Is there a complete gap above band 6 of a simple cubic lattice with space group Pn3̄m?

An atom in the infinite continuum has H = −∇² + V with

V = −0.6 [cos(x + y) − cos(x − y) + cyclic] + 2.5 cos x cos y cos z + (cos 2x + cos 2y + cos 2z).

Lengths are in units of a/2π and energies of (2πħ/a)²/2m, for a cube of side a. Reciprocal vectors G = (h, j, l) have integer entries, and |G|² = h² + j² + l². Bound Δ = min E₇(k) − max E₆(k), over the whole Brillouin zone of the primitive cell. “+ cyclic” adds the two images, under x → y → z → x, of all the terms before it in its sum.

Bounds are rounded outwards (lower ones down, upper ones up), and squared distances are rounded up. Percentages and bounds on Δ come from the printed numbers, unless marked “before rounding” or “by slope”.

Term by term V ≥ −(0.6×6 + 2.5×1 + 1×3) = −9.1, and subdividing the cell proves V ≥ v = −4.21. Treated as separate oscillators (uncertified), the wells give Δ ≈ 2.8.

well at (in units of π) | per primitive cell | V | curvatures κ | quanta √(2κ) | lowest level
(1/2, 1/2, 3/2) | 6 | −4.20 | 4.00, 4.00, 6.40 | 2.83, 2.83, 3.58 | 0.42
(1/2, 1/2, 1/2) | 2 | 0.60 | 1.60, 1.60, 1.60 | 1.79, 1.79, 1.79 | 3.29

Symmetry and time reversal leave 1/48 of the zone, a tetrahedron with corners Γ = (0, 0, 0), X = (1/2, 0, 0), M = (1/2, 1/2, 0) and R = (1/2, 1/2, 1/2), where |k|² ≤ 3/4. Plane waves up to a cutoff give upper bounds. On the rest H(k) ≥ d(G) = (|G| − |k|max)² − 4.21. If every d exceeds 1.1, subtracting Σ V|G⟩⟨G|V/(d − 1.1) over them (Schur) gives a lower matrix, whose levels below 1.1 are lower bounds at every k. Where a coarse search puts the edges, the two matrices give:

G² up to | waves | least d | E₆ at Γ | E₇ at Γ
3 | 27 | (√4 − 0.866)² − 4.21 ≈ −2.9 | ≤ 0.556, no lower bound | ≤ 0.903, no lower bound
6 | 81 | (√8 − 0.866)² − 4.21 ≈ −0.4 | ≤ 0.330, no lower bound | ≤ 0.719, no lower bound
10 | 147 | (√11 − 0.866)² − 4.21 ≈ 1.8 | [−0.032, 0.301] | [0.079, 0.657]
16 | 257 | (√17 − 0.866)² − 4.21 ≈ 6.4 | [0.2195, 0.2266] | [0.6342, 0.6398]
22 | 461 | (√24 − 0.866)² − 4.21 ≈ 12.1 | [0.22390, 0.22428] | [0.63775, 0.63799]

With 461 waves, the symmetry points and corners show that Δ ≤ 0.638 − 0.223 = 0.415:

k | levels for V = 0 | lower bands, roughly | E₆ | E₇
Γ | 0, 1 (×6) | −0.96, −0.59, −0.59, 0.004, 0.004 | [0.223, 0.225] | [0.637, 0.638]
X | 1/4 (×2), 5/4 (×8) | −0.80, −0.80, −0.38, −0.38, 0.04 | [0.040, 0.041] | [0.669, 0.670]
M | 1/2 (×4), 3/2 (×8) | −0.70, −0.70, −0.49, −0.49, −0.11 | [−0.110, −0.109] | [0.825, 0.827]
R | 3/4 (×8) | −0.51, −0.51, −0.51, −0.46, −0.46 | [−0.460, −0.459] | [0.914, 0.916]

In between, use that H(k) − |k|² is affine in k. Cut the domain into eight cells and freeze the six lowest states of each centre. Their top Ritz value is at least E₆ and convex in k, so the corners prove E₆ ≤ 0.269:

corners (worst 6 cells) | top Ritz value there
Γ, (1/8, 0, 0), (1/8, 1/8, 0), (1/8, 1/8, 1/8) | 0.269, 0.206, 0.165, 0.150
(1/4, 1/4, 1/4), X, M, (1/2, 1/4, 1/4) | −0.022, 0.208, 0.010, −0.132
(1/8, 1/8, 1/8), (1/4, 0, 0), (1/4, 1/4, 0), (1/4, 1/4, 1/4) | 0.130, 0.206, 0.067, −0.022
(1/8, 0, 0), (1/4, 0, 0), (1/8, 1/8, 0), (1/8, 1/8, 1/8) | 0.203, 0.149, 0.165, 0.153
(1/4, 1/4, 0), X, M, (1/4, 1/4, 1/4) | 0.050, 0.192, −0.017, 0.013
(1/4, 0, 0), X, (1/4, 1/4, 0), (1/4, 1/4, 1/4) | 0.176, 0.130, 0.066, 0.025

For E₇, cut the domain afresh, and in each cell add to the lower matrix a large multiple of the projector on the centre's six lowest states. That has rank six, so the least eigenvalue μ is still at most E₇. For any point c, μ − |k − c|² is concave in k, so its least value at the corners bounds the whole cell. With rounded entries this gives E₇ ≥ 0.564:

corners (worst 6 cells) | μ there | c | squared distance to c | least difference
(1/4, 1/4, 0), X, M, (1/4, 1/4, 1/4) | 0.685, 0.568, 0.807, 0.832 | (0.5, 0.01, 0) | 0.121, 0.001, 0.241, 0.183 | 0.564
(1/8, 1/8, 1/8), (1/4, 0, 0), (1/4, 1/4, 0), (1/4, 1/4, 1/4) | 0.693, 0.577, 0.664, 0.865 | (1/4, 0, 0) | 0.047, 0, 0.063, 0.125 | 0.577
(1/4, 1/4, 1/4), X, (1/2, 1/4, 0), (1/2, 1/4, 1/4) | 0.880, 0.579, 0.720, 0.931 | X | 0.188, 0, 0.063, 0.125 | 0.579
Γ, (1/4, 0, 0), (1/8, 1/8, 0), (1/8, 1/8, 1/8) | 0.580, 0.634, 0.644, 0.681 | (0.02, 0, 0) | 0.001, 0.053, 0.027, 0.043 | 0.579
(1/4, 0, 0), X, (1/4, 1/4, 0), (1/4, 1/4, 1/4) | 0.602, 0.623, 0.682, 0.836 | (0.33, 0, 0) | 0.007, 0.029, 0.069, 0.132 | 0.594
(1/8, 1/8, 0), (1/4, 0, 0), (1/4, 1/4, 0), (1/8, 1/8, 1/8) | 0.645, 0.600, 0.691, 0.676 | (1/4, 0, 0) | 0.032, 0, 0.063, 0.047 | 0.600

Conversely, E₆ ≥ 0.22390 at Γ and E₇ ≤ 0.63799 there too, so Δ ≤ 0.41409. The slack is the distance to that, as a share of its size. Now bisect the worst cell repeatedly, each half keeping its parent's bound if that is better. Here the corner values and distances aren't rounded. For comparison, the last column uses only that √(E + 4.21) has slope at most 1 in k, with at least as many cells.

cells | max E₆ ≤ | min E₇ ≥ | Δ ≥ | slack | time | Δ ≥, by slope
1 + 1 | 0.514 | 0.393 | −0.121 | 129% | 0.3 s | −3.139
8 + 8 | 0.269 | 0.568 | 0.299 | 28% | 2.8 s | −1.357
40 + 40 | 0.2243 | 0.6295 | 0.4052 | 2.1% | 10 s | −0.479
40 + 200 | 0.22428 | 0.63774 | 0.41346 | 0.15% | 46 s | −0.007

So 0.41346 ≤ Δ ≤ 0.41409, and the gap is complete. Before rounding, the cutoff's uncertainty in the two levels behind the upper bound makes up nearly all of this interval. Discarding the cells whose bounds rule them out puts the maximum within 0.028 of Γ and the minimum within 0.089 of Γ, up to symmetry. The oscillator estimate is about 6.8 times the gap.

The same proof at other depths gives:

V scaled by | max E₆ | min E₇ | Δ
0.25 | [1.275, 1.293] | [0.871, 0.872] | [−0.422, −0.403]
0.5 | [1.042, 1.043] | [0.939, 0.941] | [−0.104, −0.101]
0.75 | [0.723, 0.725] | [0.844, 0.846] | [0.119, 0.123]
1 | [0.22390, 0.22428] | [0.63774, 0.63799] | [0.41346, 0.41409]

The gap opens between 0.5 and 0.75 times this depth.